CO¹³⁺ at a bond length of 0.5, 2sσ state: a lower bound for an excited state, by cutting at its nodes

An electron moves around two fixed nuclei on the z axis: A, of charge 8, at z = −0.25, and B, of charge 6, at z = 0.25. Its distances are a from A and b from B. In atomic units, without the constant Coulomb energy between A and B,
  H = −∇²/2 + V, with V = −8/a − 6/b.
Use the prolate spheroidal coordinates λ = 2(a + b) and μ = 2(a − b), and let p = λ² − μ², so that λ ≥ 1, −1 ≤ μ ≤ 1 and V = 8μ/p − 56λ/p. The eigenfunctions with angular momentum 0 about the axis can be taken to be a function of λ times a function of μ. E is the energy of the one with one node in λ and no nodes in μ, named here by its united-atom limit. Numerically, E ≈ −15.2302 (computed). The task is to prove E ≥ −15.25 without a basis set.

On functions of λ and μ, 0.125p(H + 15.25) acts as the sum of
  L = −(λ² − 1)∂²/∂λ² − 2λ∂/∂λ + 1.90625λ² − 7λ and
  M = −(1 − μ²)∂²/∂μ² + 2μ∂/∂μ + μ − 1.90625μ².
Let F be L's eigenvalue with one node, and G be M's with no nodes. If −15.25 is replaced by a higher energy, F + G falls, because p > 0, and it vanishes at E. So the claim is that F + G ≥ 0. Numerically F ≈ 0.9331 and G ≈ −0.9221, so the two lower bounds can afford to lose 0.0110 between them.

To bound an eigenvalue with n nodes, cut the range at any n points. Vanishing there is n conditions, so by the min–max principle the eigenvalue is at least the lowest of the pieces' own lowest eigenvalues, for functions that vanish at the cuts. Nothing is lost if the cuts are at the true nodes. By Barta's inequality, a piece's lowest eigenvalue is at least the infimum of w = Lφ/φ, or Mφ/φ, for any smooth φ that is positive inside it. Take φ to be exp(−S) times a factor that vanishes at the cuts, with separate coefficients in S on each piece. Each round works on one variable, and first tries moving its cuts, if any are free to move. If there are none, or that wins back too little of the loss, it adds a term instead. The terms to try are drawn at random from a short list. They are judged by the total over the pieces, since moving the cuts can share out a gain. Optimized values are only computed. The losses come from the printed numbers, as does the final percentage, which is rounded up.

A hydrogen-like 2s orbital with this energy has its radial node at r ≈ 0.181. At that distance from the axis in the midplane, λ = √(1 + 16r²), so first cut at λ = 1.2. With only λ in S, some piece has no bound (computed), so include ln(λ) too.
On 1 ≤ λ ≤ 1.2, with φ = (1.2 − λ) exp(−αλ − β ln(λ)),
  w = −β(λ² − 1)/λ² + 2β + (2α − 7)λ + 1.90625λ² − 2β(λ² − 1)/(λ(1.2 − λ)) − 2α(λ² − 1)/(1.2 − λ) + 2λ/(1.2 − λ) − (β/λ + α)²(λ² − 1).
The best choice is α ≈ 3.30 and β ≈ −0.743, for which inf w ≈ 10.0.
On λ ≥ 1.2, with φ = (λ − 1.2) exp(−αλ − β ln(λ)),
  w = −β(λ² − 1)/λ² + 2β + (2α − 7)λ + 1.90625λ² + 2β(λ² − 1)/(λ(λ − 1.2)) + 2α(λ² − 1)/(λ − 1.2) − 2λ/(λ − 1.2) − (β/λ + α)²(λ² − 1).
The best choice is α ≈ 0.151 and β ≈ 3.10, for which inf w ≈ −4.0.

μ needs no cut.
On −1 ≤ μ ≤ 1, with φ = exp(−αμ),
  w = −α²(1 − μ²) + (1 − 2α)μ − 1.90625μ².
The best choice is α ≈ 0.500, for which inf w ≈ −1.91.

Round 1. The bounds lose 4.9 on F and 0.99 on G, so work on F. The lowest piece is λ ≥ 1.2. A piece's level rises as it shrinks, so adjust the cut numerically, towards equal bounds. Rounded, the new cut is at λ = 1.5235, and inf w on the pieces is 0.9068 and 0.9078.

Round 2. The bounds lose 0.026 on F and 0.99 on G, so work on G. The best S is about 0.5μ, for which w is −1.59, −0.66, −0.25, −0.52 and −1.31 at μ = −0.9, −0.5, 0, 0.4 and 0.8. Try another term in S:
  term | inf w
  ln(2 − μ) | −0.971
  ln(1 + μ²) | −1.109
  μ³ | −1.906
Keep ln(2 − μ), so that S = αμ + β ln(2 − μ).

Round 3. The bounds lose 0.026 on F and 0.049 on G, so work on G. The best S is about 1.7698μ + 2.4 ln(2 − μ), for which w is −0.971, −0.947, −0.925, −0.969 and −0.671 at μ = −0.9, −0.5, 0, 0.4 and 0.8. Try another term in S:
  term | inf w
  ln(1 + μ²) | −0.9496
  μ² | −0.9556
  1/(2 − μ) | −0.9380
Keep 1/(2 − μ), so that S = αμ + β ln(2 − μ) + γ/(2 − μ).

Round 4. The bounds lose 0.026 on F and 0.016 on G, so work on F. An attempt to move the cut gains little. The piece whose bound is furthest below its own computed level is λ ≥ 1.5235, where the best S is about 1.32851λ − 0.267 ln(λ), for which w is 1.001, 0.964, 0.908, 1.473 and 6.653 at λ = 1.6, 2.1, 3, 5.2 and 9.7. Try another term in S:
  term | inf w on each piece
  ln(1 + λ) | 0.9093, 0.9526
  λ² | 0.9090, 0.9078
  1/(1 + λ) | 0.9092, 0.9213
  1/λ | 0.9092, 0.9505
On the unbounded piece, λ² or λ³ would send w to −∞, so neither is ever used there, and the last entry in such a row is just the old bound.
Keep ln(1 + λ), which has the highest total, so that S = αλ + β ln(λ) + γ ln(1 + λ).

Round 5. The bounds lose 0.024 on F and 0.016 on G, so work on F. The lowest piece is 1 ≤ λ ≤ 1.5235. A piece's level rises as it shrinks, so adjust the cut numerically, towards equal bounds. Rounded, the new cut is at λ = 1.52144, and inf w on the pieces is 0.9323 and 0.9322.

Round 6. The bounds lose 0.0009 on F and 0.016 on G, so work on G. The best S is about 1.9348μ + 3.24 ln(2 − μ) + 1.32/(2 − μ), for which w is −0.923, −0.931, −0.896, −0.919 and −0.931 at μ = −0.9, −0.5, 0, 0.4 and 0.8. Try another term in S:
  term | inf w
  μ⁴ | −0.9268
  1/(2 + μ) | −0.9283
  μ³ | −0.9259
  μ⁶ | −0.9312
Keep μ³, so that S = αμ + β ln(2 − μ) + γ/(2 − μ) + δμ³.

The bounds are now about 0.9322 and −0.9259, whose sum is safely positive. So it is enough to prove F ≥ 0.93 and G ≥ −0.93. On each piece, try subsets of the terms, and keep the fewest that leave room for rounding. Round their coefficients one at a time, optimizing the rest again. With these rounded coefficients, each piece's inequality is one for a polynomial on an interval, and is proved by Bernstein subdivision:
  1 ≤ λ ≤ 1.52144: φ = (1.52144 − λ) exp(−S) with S = 1.395λ − 0.6 ln(1 + λ) gives w ≥ 0.93
  λ ≥ 1.52144: φ = (λ − 1.52144) exp(−S) with S = 1.3805λ − 0.032 ln(λ) − 0.51 ln(1 + λ) gives w ≥ 0.93
  −1 ≤ μ ≤ 1: φ = exp(−S) with S = 2.087μ + 3.74 ln(2 − μ) + 1.7/(2 − μ) − 0.013μ³ gives w ≥ −0.93
Hence F + G ≥ 0, and E ≥ −15.25, which is within 0.14% of the computed E.